Rydberg blockade on a 31-site patch of the triangular lattice, at detuning Δ = −1

31 atoms sit on a triangular grid of spacing 1 (dots are empty):
 .   1   .   .   2   .
   3   4   5   6   7
 8   9  10  11  12  13
  14  15  16  17  18
19  20  21  22  23  24
  25  26  27  28  29
 .  30   .   .  31   .
A radius of 1.9 blockades 126 pairs. No such pair may be doubly excited. In units of half the Rabi frequency, H = −Σ σˣᵢ − Δk on the allowed configurations, where k counts excited atoms and Δ = −1. Bound the lowest energy E₀.

Bounds, including those on Hψ/ψ, ⟨k⟩ and the cliques' levels, are rounded outwards (lower ones down, upper ones up). Widths come from the printed bounds.

Keeping the blockade only inside the cliques {1,3,4,9}, {2,7,12}, {5,6,10,11}, {8,14,15,19}, {13,17,18,24}, {16,21,22,27}, {20,25,26,30}, {23,28,29,31} enlarges the space, which can only lower the energy. Each clique is then a superatom whose drive grows as √size, with lowest level −(−1 + √(1 + 4×4))/2 > −1.562 and −(−1 + √(1 + 4×3))/2 > −1.303, so E₀ ≥ −7×1.562 − 1.303 = −12.237.

Off-diagonal elements are ≤ 0, so E₀ ≥ min Hψ/ψ for any ψ > 0 (Barta). The N(k) configurations with k excitations leave at most F(k) atoms free to be excited. Take ψ = 0.4ᵏ. Then Hψ/ψ (last column) is lowest for an excited set that leaves the most free:
k | N | such a set | its free atoms | F | −k/0.4 + k − 0.4F ≥
0 | 1 | {} | {1…31} | 31 | −12.4
1 | 31 | {1} | {2,6,7,8,10…31} | 26 | −11.9
2 | 339 | {1,2} | {8,10,11,13…31} | 22 | −11.8
3 | 1665 | {1,2,8} | {10,11,13,16,17,18,20…31} | 18 | −11.7
4 | 3881 | {1,2,8,13} | {10,11,16,20,21,22,23,25…31} | 14 | −11.6
5 | 4257 | {1,2,8,10,13} | {20,22,23,25…31} | 10 | −11.5
6 | 2195 | {1,2,8,10,13,25} | {22,23,27,28,29,31} | 6 | −11.4
7 | 504 | {1,2,8,10,13,22,31} | {20,25,30} | 3 | −11.7
8 | 37 | {1,2,8,10,13,20,22,31} | {} | 0 | −12
So this ψ gives E₀ ≥ −12.40. From above, ψ = 0.3ᵏ weights the rows by N×0.09ᵏ, mostly k = 0 (12.5%), k = 1 (34.7%), k = 2 (34.2%), k = 3 (15.1%) and k = 4 (3.2%). The unrounded weights give ⟨k⟩ ≥ 1.628, so E₀ ≤ −(−1 + 2/0.3)⟨k⟩ ≤ −9.22.

Now let ψ be any function of k. Barta gives E₀ ≥ −11.73 if every ratio r(k) = ψ(k+1)/ψ(k) has F(k)r(k) ≤ 11.73 + k − k/r(k−1). Rounding each down:
  r(0) = 11.73/31 → 0.3783
  r(1) = (11.73 + 1 − 1/0.3783)/26 → 0.3879
  r(2) = (11.73 + 2 − 2/0.3879)/22 → 0.3897
  r(3) = (11.73 + 3 − 3/0.3897)/18 → 0.3906
  r(4) = (11.73 + 4 − 4/0.3906)/14 → 0.392
  r(5) = (11.73 + 5 − 5/0.392)/10 → 0.3974
  r(6) = (11.73 + 6 − 6/0.3974)/6 → 0.4386
  r(7) = (11.73 + 7 − 7/0.4386)/3 → 0.9233
and finally 11.73 + 8 − 8/0.9233 ≈ 11 ≥ 0. This is a tridiagonal eigenproblem with squared off-diagonals (k+1)F(k) = 31, 52, 66, 72, 70, 60, 42, 24. Rayleigh's upper bound replaces F(k) by its mean (k+1)N(k+1)/N(k), giving 31, 2²×339/31 ≈ 43.7, 3²×1665/339 ≈ 44.2, 4²×3881/1665 ≈ 37.3, 5²×4257/3881 ≈ 27.4, 6²×2195/4257 ≈ 18.6, 7²×504/2195 ≈ 11.3, 8²×37/504 ≈ 4.70.

Or each excited atom brings its own factor:
atoms | neighbours | factor | true occupation ≈
1, 2, 30, 31 | 1: {3,4,5,9} | 0.4 | 0.13
3, 7, 25, 29 | 3: {1,4,8,9,10,14} | 0.4 | 0.07
8, 13, 19, 24 | 8: {3,4,9,14,15,19} | 0.4 | 0.09
4, 6, 26, 28 | 4: {1,3,5,8,9,10,11,15} | 0.37 | 0.05
5, 27 | 5: {1,2,4,6,9,10,11,12,16} | 0.4 | 0.04
14, 18 | 14: {3,8,9,10,15,19,20,21,25} | 0.37 | 0.05
9, 12, 20, 23 | 9: {1,3,4,5,8,10,14,15,16,20} | 0.4 | 0.03
10, 11, 21, 22 | 10: {3,4,5,6,9,11,14,15,16,17,21} | 0.4 | 0.05
15, 17 | 15: {4,8,9,10,11,14,16,19,20,21,22,26} | 0.4 | 0.03
16 | 16: {5,9,10,11,12,15,17,20,21,22,23,27} | 0.37 | 0.05
Of the 12,910 configurations, none is worse than the first of these three:
  none excited, all free: −24×0.4 − 7×0.37 ≥ −12.190
  {3,5,7,15,17,25,27,29} excited, none free: 8 − 8/0.4 ≥ −12.000
  {2,9,11,13,19,21,23,30} excited, none free: 8 − 8/0.4 ≥ −12.000
So E₀ ≥ −12.190, against −12.40 with one factor.

Barta's and Rayleigh's bounds, each optimized separately, with parameters counted after symmetry and widths relative to the 9.442 that driving provably gains:
  ψ(k), from the two tridiagonal eigenvalues (8 parameters): [−11.7240, −9.2689], 26%
  a factor per excited atom (10 parameters, 0.1 s): [−12.1110, −9.4106], 29%
  × a function of k (17 parameters, 0.4 s): [−10.7017, −9.4184], 14%
  × a factor per free atom (27 parameters, 0.6 s): [−9.6368, −9.4408], 2.1%
  × pair factors at distance 2 in the blockade graph (79 parameters, 10 s): [−9.4996, −9.4416], 0.61%
  eigenvector (all 12,910 configurations): [−9.4421, −9.4420]

Elsewhere ψ(k) gives [−6.28, −5.59] at Δ = −4, [−15.02, −11.37] at Δ = 0, [−24.52, −18.97] at Δ = 2 and [−161.20, −160.23] at Δ = 20. For large Δ the ends approach −8Δ − 24/Δ and −8Δ − 4.70/Δ.